A one-dimensional cluster ABCD with contact forces

The real line holds one particle A of mass 1, one particle B of mass 1, one particle C of mass 2 and a fixed centre D. H = Σpᵢ²/2mᵢ + Σgᵢⱼδ(xᵢ − xⱼ) over six pairs (ħ = 1), where g(AB) = −2, g(AC) = −4, g(AD) = 0, g(BC) = 1, g(BD) = −2 and g(CD) = −1. Is ABCD stable, and where is the bottom E of its spectrum?

Decimal bounds, including those on the margin of stability, are rounded outwards (lower ones down, upper ones up). Percentages come from the printed bounds.

A pair of reduced mass μ has the cusp exp(−κ|x|), with κ = −μg: κ(AB) = 2 × 1/2 = 1, κ(AC) = 4 × 2/3 = 8/3, κ(AD) = 0 × 1 = 0, κ(BC) = −1 × 2/3 = −2/3, κ(BD) = 2 × 1 = 2 and κ(CD) = 1 × 2 = 2. So AB is bound at −½ × 1 × 2 = −1, AC is bound at −½ × 8/3 × 4 = −16/3, BD is bound at −½ × 2 × 2 = −2 and CD is bound at −½ × 2 × 1 = −1.

Share each particle's kinetic energy equally among its attractive pairs (two for A, two for B, two for C), which then have reduced masses μ(AB) = 1, μ(AC) = 4/3, μ(BD) = 2 and μ(CD) = 4. Dropping the BC repulsion leaves E ≥ −Σμg²/2 = −56/3 ≥ −18.6667.

Barta: E is at least the least Hψ/ψ of any positive ψ. The product ψ of the six cusps cancels every δ, and decays in each gap at the rate a = Σκ of the pairs spanning it. With vᵢ = −∂ᵢ ln ψ/mᵢ, the twelve orderings up to reflection have
ordering | a | v | Hψ/ψ = −Σ½mv² | probability, rounded to sum to 1
ABCD | 11/3, 4, 4 | −11/3, −1/3, 0, 0 | −61/9 | 0.0596
ABDC | 11/3, 4, 4 | −11/3, −1/3, 0, 2 | −97/9 | 0.0596
ACBD | 11/3, 7/3, 4 | −11/3, 2/3, −5/3, 0 | −77/9 | 0.1022
ACDB | 11/3, 7/3, 7/3 | −11/3, 2/3, 0, 7/3 | −89/9 | 0.1752
ADBC | 11/3, 23/3, 4 | −11/3, 0, 11/3, 2 | −157/9 | 0.0311
ADCB | 11/3, 23/3, 7/3 | −11/3, 0, 8/3, 7/3 | −149/9 | 0.0533
BACD | 7/3, 4, 4 | −7/3, −5/3, 0, 0 | −37/9 | 0.0937
BADC | 7/3, 4, 4 | −7/3, −5/3, 0, 2 | −73/9 | 0.0937
BCAD | 7/3, 23/3, 4 | −7/3, −8/3, 11/3, 0 | −149/9 | 0.0488
BDAC | 7/3, 7/3, 4 | −7/3, 0, −5/3, 2 | −73/9 | 0.1606
CABD | 4, 7/3, 4 | −2, 5/3, −5/3, 0 | −61/9 | 0.0937
CBAD | 4, 23/3, 4 | −2, −11/3, 11/3, 0 | −157/9 | 0.0285
The least value, in ADBC and CBAD, proves E ≥ −157/9 ≥ −17.4445. The probabilities go as 1/Πa, and averaging with their unrounded values gives E ≤ −1297/137 ≤ −9.4671.

The v need not be a gradient. Squaring ∂ᵢ + mᵢvᵢ proves E ≥ −max Σ½mv² whenever the separation speeds of two neighbours, before and after their exchange, add up to at least −2g: 4 for AB, 8 for AC, 0 for AD, −2 for BC, 4 for BD and 2 for CD. The centre D keeps v = 0. The optimum rounds to this, with v reversed and negated in mirror images.
ordering | v | Σ½mv²
ABCD | −4.44, −0.55, −0.27, 0 | 10.08095
ABDC | −3.63, −0.97, 0, 1.73 | 10.0518
ACBD | −4.06, 0.52, −1.76, 0 | 10.061
ACDB | −3.87, 0.22, 0, 2.24 | 10.04565
ADBC | −2.65, 0, 3.03, 1.41 | 10.0898
ADCB | −2.63, 0, 2.22, 1.84 | 10.07965
BACD | −3.22, −3.11, 0.12, 0 | 10.03465
BADC | −2.93, −1.59, 0, 2.12 | 10.0509
BCAD | −2.01, −2.14, 2.63, 0 | 10.0581
BDAC | −2.63, 0, −1.59, 2.32 | 10.1049
CABD | −3, 0.42, −1.37, 0 | 10.02665
CBAD | −1.27, −3.14, 2.65, 0 | 10.05395
In ACDB, for instance, AC has 4.09 + 3.91 = 8 with CADB, CD has −0.22 + 2.22 = 2 with ADCB and DB has 2.24 + 1.76 = 4 with ACBD. Hence E ≥ −10.1049.

For an upper bound, let the rate in a gap depend freely on the two groups that it separates: a = 3.7 for A–BCD, 2.5 for B–ACD, 4.3 for C–ABD, 4.7 for D–ABC, 4.6 for AB–CD, 3 for AC–BD and 7.2 for AD–BC.
ordering | probability, rounded to sum to 1 | v | Σ½mv² | contacts Σga
ABCD | 0.0595 | −3.7, −0.9, −0.05, 0 | 7.253 | −7.4 + 4.6 − 4.7 = −7.5
ABDC | 0.0650 | −3.7, −0.9, 0, 2.15 | 11.87 | −7.4 − 9.2 − 4.3 = −20.9
ACBD | 0.0913 | −3.7, 0.35, −1.7, 0 | 8.413 | −14.8 + 3 − 9.4 = −21.2
ACDB | 0.1716 | −3.7, 0.35, 0, 2.5 | 10.09 | −14.8 − 3 − 5 = −22.8
ADBC | 0.0416 | −3.7, 0, 2.9, 2.15 | 15.67 | −14.4 + 4.3 = −10.1
ADCB | 0.0715 | −3.7, 0, 2.35, 2.5 | 15.49 | −7.2 + 2.5 = −4.7
BACD | 0.0881 | −2.5, −2.1, −0.05, 0 | 5.333 | −5 − 18.4 − 4.7 = −28.1
BADC | 0.0963 | −2.5, −2.1, 0, 2.15 | 9.953 | −5 − 4.3 = −9.3
BCAD | 0.0563 | −2.5, −2.35, 2.5, 0 | 11.77 | 2.5 − 28.8 = −26.3
BDAC | 0.1476 | −2.5, 0, −1.3, 2.15 | 8.593 | −5 − 17.2 = −22.2
CABD | 0.0785 | −2.15, 1.3, −1.7, 0 | 6.913 | −17.2 − 6 − 9.4 = −32.6
CBAD | 0.0327 | −2.15, −2.9, 2.5, 0 | 11.95 | 4.3 − 14.4 = −10.1
The unrounded entries give E ≤ −9.6720, and sums of 3, 8 and 24 such functions give −9.7038, −9.7707 and −9.8177 (1.3 s).

Against E ≤ −9.8177, relative gaps are 90% for shared kinetic energy, 78% for Barta and 2.5% for the unrounded v, whose bound is −10.0633 (30 ms). Dropping the BC repulsion lowers that to −11.384. Uncertified, the optimum's multipliers (and the trial state) give probability 0.169 (0.173) to ACDB, 0.142 (0.142) to BDAC and 0.095 (0.098) to BADC, the trial state's three likeliest orderings, while ⟨δ⟩ is 1.58 (1.45) for AB, 2.79 (2.77) for AC, 1.66 (1.75) for AD, 1.09 (1.16) for BC, 2.21 (2.17) for BD and 2.50 (2.46) for CD.

The same bound on the fragments gives thresholds of −22/3 for AC + BD, at least −6.7027 for B + ACD, at least −6.0676 for D + ABC, at least −3.4697 for C + ABD, at least −2.2950 for A + BCD, −2 for AB + CD and 0 for AD + BC. So ABCD is stable, by at least 2.4843 and at most 2.7300, against AC + BD.